Squares of differential operators for a quartic dispersion

(a) On the line, with p = −i d/dx, let H = p⁴ − (1/2)p² + 2x⁴. Enclose E₀, the infimum of ⟨H⟩.
(b) As in (a), with H = p⁴ − 2p² + 2x⁴.
(c) As in (a), with H = p⁴ − 6p² + 2x⁴.

Bounds are rounded outwards (lower ones down, upper ones up). Gaps and percentages come from the rounded numbers as printed.

(a) H is real, so take ψ real. Products are reduced by parts: ∫fψψ′ = −½∫f′ψ², ∫fψ′ψ″ = −½∫f′ψ′² and ∫fψψ″ = ∫(½f″ψ² − fψ′²).

The squares
  ‖ψ″ + (2/3)ψ‖² = ⟨p⁴ − (4/3)p² + 4/9⟩
  2‖x²ψ − (5/12)ψ‖² = ⟨2x⁴ − (5/3)x² + 25/72⟩
  (5/6)‖ψ′ + (7/5)xψ‖² = ⟨(5/6)p² + (49/30)x² − 7/6⟩
  (1/30)‖xψ‖² = ⟨(1/30)x²⟩
add up to ⟨H − 3/8⟩, so E₀ ≥ 3/8 = 0.375.

Mixing xψ′ into the squares does better:
  ‖ψ″ + (7/5)x²ψ + (33/20)xψ′ + (9/10)ψ‖² = ⟨p⁴ − (31/400)px²p − (69/20)p² + (49/25)x⁴ − (441/100)x² + 17/8⟩
  (1/25)‖x²ψ + xψ′ − (1/4)ψ‖² = ⟨(1/25)px²p + (1/25)x⁴ − (7/50)x² + 1/80⟩
  (3/80)‖xψ′ + (2/3)ψ‖² = ⟨(3/80)px²p − 1/120⟩
  (59/20)‖ψ′ + (73/59)xψ‖² = ⟨(59/20)p² + (5329/1180)x² − 73/20⟩
  (2/59)‖xψ‖² = ⟨(2/59)x²⟩
These add up to ⟨H − 73/48⟩, so E₀ ≥ 73/48 > 1.520.

The state e^(−2x²/3) has ⟨p⁴⟩ = 4/3, ⟨p²⟩ = 2/3 and ⟨x⁴⟩ = 27/64, so E₀ ≤ 4/3 − 1/3 + 27/32 = 59/32 < 1.844.

The state (1 + x²/2)e^(−x²) has ⟨p⁴⟩ = 105/83, ⟨p²⟩ = 55/83 and ⟨x⁴⟩ = 537/1328, so E₀ ≤ 105/83 − 55/166 + 537/664 = 1157/664 < 1.743.

So 1.520 ≤ E₀ ≤ 1.743, a gap of 13% of the height above the least value of H's Weyl symbol (1.73). Numerically (uncertified) E₀ ≈ 1.6673. On the same scale the lower bounds 0.375 and 1.520 miss it by 75% and 8.5%, and the upper bounds 1.844 and 1.743 by 10% and 4.4%.

(b) The squares
  ‖ψ″ + (9/8)ψ‖² = ⟨p⁴ − (9/4)p² + 81/64⟩
  2‖x²ψ − (1/4)ψ‖² = ⟨2x⁴ − x² + 1/8⟩
  (1/4)‖ψ′ + 2xψ‖² = ⟨(1/4)p² + x² − 1/2⟩
add up to ⟨H + 57/64⟩, so E₀ ≥ −57/64 > −0.891.

Mixing xψ′ into the squares does better:
  ‖ψ″ + (7/5)x²ψ + (33/20)xψ′ + (11/10)ψ‖² = ⟨p⁴ − (31/400)px²p − (77/20)p² + (49/25)x⁴ − (77/20)x² + 439/200⟩
  (1/25)‖x²ψ + xψ′ + (1/4)ψ‖² = ⟨(1/25)px²p + (1/25)x⁴ − (1/10)x² − 3/400⟩
  (3/80)‖xψ′ + (2/3)ψ‖² = ⟨(3/80)px²p − 1/120⟩
  (37/20)‖ψ′ + (54/37)xψ‖² = ⟨(37/20)p² + (729/185)x² − 27/10⟩
  (7/740)‖xψ‖² = ⟨(7/740)x²⟩
These add up to ⟨H − 25/48⟩, so E₀ ≥ 25/48 > 0.520.

The state e^(−3x²/4) has ⟨p⁴⟩ = 27/16, ⟨p²⟩ = 3/4 and ⟨x⁴⟩ = 1/3, so E₀ ≤ 27/16 − 3/2 + 2/3 = 41/48 < 0.855.

The state (1 − x²/6)e^(−x²/2) has ⟨p⁴⟩ = 235/164, ⟨p²⟩ = 175/246 and ⟨x⁴⟩ = 59/164, so E₀ ≤ 235/164 − 175/123 + 59/82 = 359/492 < 0.730.

So 0.520 ≤ E₀ ≤ 0.730, a gap of 13% of the height above the least value of H's Weyl symbol (1.65). Numerically (uncertified) E₀ ≈ 0.6507. On the same scale the lower bounds −0.891 and 0.520 miss it by 93% and 7.9%, and the upper bounds 0.855 and 0.730 by 12% and 4.8%.

(c) The squares
  ‖ψ″ + 3ψ‖² = ⟨p⁴ − 6p² + 9⟩
  2‖x²ψ‖² = ⟨2x⁴⟩
add up to ⟨H + 9⟩, so E₀ ≥ −9.

Mixing xψ′ into the squares does better:
  ‖ψ″ + (7/5)x²ψ + (33/20)xψ′ + (9/4)ψ‖² = ⟨p⁴ − (31/400)px²p − (123/20)p² + (49/25)x⁴ − (63/100)x² + 83/20⟩
  (1/25)‖x²ψ + xψ′‖² = ⟨(1/25)px²p + (1/25)x⁴ − (3/25)x²⟩
  (3/80)‖xψ′ + ψ‖² = ⟨(3/80)px²p⟩
  (3/20)‖ψ′ + 2xψ‖² = ⟨(3/20)p² + (3/5)x² − 3/10⟩
  (3/20)‖xψ‖² = ⟨(3/20)x²⟩
These add up to ⟨H + 77/20⟩, so E₀ ≥ −77/20 = −3.85.

The state e^(−x²) has ⟨p⁴⟩ = 3, ⟨p²⟩ = 1 and ⟨x⁴⟩ = 3/16, so E₀ ≤ 3 − 6 + 3/8 = −21/8 < −2.62.

The state (1 − x²/2)e^(−5x²/8) has ⟨p⁴⟩ = 925/192, ⟨p²⟩ = 35/24 and ⟨x⁴⟩ = 4/15, so E₀ ≤ 925/192 − 35/4 + 8/15 = −3263/960 < −3.39.

So −3.85 ≤ E₀ ≤ −3.39, a gap of 8.5% of the height above the least value of H's Weyl symbol (5.40). Numerically (uncertified) E₀ ≈ −3.602. On the same scale the lower bounds −9.00 and −3.85 miss it by 100% and 4.6%, and the upper bounds −2.62 and −3.39 by 18% and 3.9%.